Density-matrix conditions for a six-site cluster with nine bonds in the Hubbard model

The six sites have one orbital each, and the nine bonds are 1–2–3–4, 5–6, 1–3, 1–4, 1–5, 1–6 and 2–4. The Hamiltonian is H = −t Σ hᵢⱼ + U Σ nᵢ↑nᵢ↓, where hᵢⱼ = Σσ (c†ᵢσ cⱼσ + h.c.) hops along a bond. Here t = 1 and U = 3, so energies are in units of t.

We bound E₀, the lowest energy of this finite lattice model with seven electrons and any spin, by minimizing ⟨H⟩ under conditions that every two-electron density matrix obeys. The dual solutions are verified in interval arithmetic.

Bounds are rounded outwards (lower ones down, upper ones up). Gaps, gains and their percentages come from the printed numbers.

The one-electron levels are −3.262, −1.340, 1 (three times) and 1.602, so seven free electrons leave an open shell, with three in the three orbitals at 1. The best determinant found gives E₀ ≤ −1.5805 and a Lanczos vector of spin 1/2 over 300 determinants gives E₀ ≤ −1.7897, a correlation energy of 0.2092.

Averaged over spin rotations and the 12 permutations of the sites that preserve H, the one- and two-electron density matrices have 81 distinct entries, which fix ⟨H⟩ and are tied by ⟨Σnᵢ⟩ = 7 and ⟨c†c(Σnᵢ − 7)⟩ = 0. Condition D asks for ⟨A†A⟩ ≥ 0 for every combination A of products cc, which gives blocks of 21 singlet and 15 triplet pairs. Alone, it lets all 21 electron pairs take the ground state of two electrons with the one-body terms divided by 6. That energy is at least −0.8962 for a singlet and −0.7670 for a triplet, so E₀ ≥ 21×(−0.8962) = −18.8202. This puts 6.25 electrons in one orbital.

Q does the same for c†c†, and G for c†c less a constant, with 36 charge and 36 spin operators. T1 and T2 ask for ⟨A†A + AA†⟩ ≥ 0 with A made of ccc or of c†cc, in which three-electron terms cancel; T2 has 216 spin-½ and 90 spin-3/2 operators. Symmetry splits the blocks further.

conditions | largest block | seconds | E₀ ≥ | gap/correlation energy
DQ | 12 | 0.03 | −2.139 | 167%
DG | 18 | 0.05 | −2.218 | 205%
DQG | 18 | 0.08 | −1.8926 | 49%
DQG + T1 | 28 | 0.1 | −1.8474 | 28%
DQG + T2 terms within a bond | 34 | 0.1 | −1.8866 | 46%
DQG + T2 terms on any two sites | 46 | 0.1 | −1.8795 | 43%
DQG + T1 + T2 | 88 | 0.5 | −1.8050 | 7.3%
DQG at Sᶻ = ½, without the spin average | 35 | 0.2 | −1.8543 | 31%

The optima found violate the missing conditions by these lowest eigenvalues, for A with a unit vector of coefficients over distinct products of spin orbitals.

optimum | Q (singlet, triplet) | G (charge, spin) | T1 (spin ½, 3/2) | T2 (spin ½, 3/2)
D | −2.3, −2.3 | −3.3, −16 | −2.4, −2.4 | −16, −16
DQ | imposed | −0.16, −0.11 | −0.11, −0.039 | −0.19, −0.18
DG | −0.10, −0.019 | imposed | −0.064, −0.014 | −0.13, −0.041
DQG | imposed | imposed | −0.025, ≥ 0 | −0.033, −0.036
DQG + T1 | imposed | imposed | imposed | −0.014, −0.027

A most violated T2 operator at the DQG optimum has 0%, 48% and 52% of its weight on one, two and three sites. Of the 0.0876 that T1 and T2 gain together, T1 alone brings 52% and T2 within bonds 7%. Taking one block out of DQG lowers its unrounded bound by 0.266 for Q's singlets, 0.068 for D's singlets, 0.062 for G's spin block, 0.041 for Q's triplets and 0.006 for G's charge block, and by under 0.001 for D's triplets. Some of the uncertified optimal moments compare with the symmetry-averaged trial state's as follows.

moment | DQ | DQG | all five | trial state
⟨n₁⟩ | 0.991 | 0.987 | 0.954 | 0.945
⟨n₂⟩ | 1.212 | 1.201 | 1.208 | 1.211
⟨n₅⟩ | 1.186 | 1.205 | 1.212 | 1.211
⟨n₁↑n₁↓⟩ | 0.119 | 0.168 | 0.171 | 0.168
⟨n₂↑n₂↓⟩ | 0.218 | 0.210 | 0.219 | 0.223
⟨n₅↑n₅↓⟩ | 0.198 | 0.224 | 0.235 | 0.234
⟨h₁₂⟩ | 0.647 | 0.646 | 0.674 | 0.678
⟨h₁₅⟩ | 0.945 | 0.921 | 0.981 | 0.994
⟨h₂₃⟩ | 0.431 | 0.441 | 0.425 | 0.422
⟨h₅₆⟩ | 0.521 | 0.523 | 0.441 | 0.422
⟨S₁·S₂⟩ | −0.100 | −0.068 | −0.040 | −0.036
⟨S₁·S₅⟩ | −0.276 | −0.163 | −0.165 | −0.168
⟨S₂·S₃⟩ | 0.131 | 0.069 | 0.126 | 0.134
⟨S₅·S₆⟩ | −0.008 | 0.056 | 0.116 | 0.125
natural occupation 3 | 0.997 | 0.980 | 0.995 | 1.000
natural occupation 4 | 0.997 | 0.980 | 0.995 | 1.000
natural occupation 5 | 0.925 | 0.944 | 0.992 | 1.000

As U varies, the first three rungs give these lower bounds.

U | best determinant | trial spin | E₀ ≤ | DQ | DG | DQG | last gap/correlation energy
−4 | −16.062 | 1/2 | −16.377 | −45.485 | −17.843 | −17.695 | 418%
1 | −4.580 | 1/2 | −4.612 | −4.687 | −4.681 | −4.625 | 41%
2 | −3.033 | 1/2 | −3.145 | −3.353 | −3.367 | −3.194 | 44%
4 | −0.231 | 1/2 | −0.523 | −1.001 | −1.197 | −0.694 | 59%
8 | 4.431 | 1/2 | 4.034 | 3.258 | 2.227 | 3.665 | 93%
16 | 12.676 | 1/2 | 12.379 | 11.420 | 7.850 | 11.911 | 158%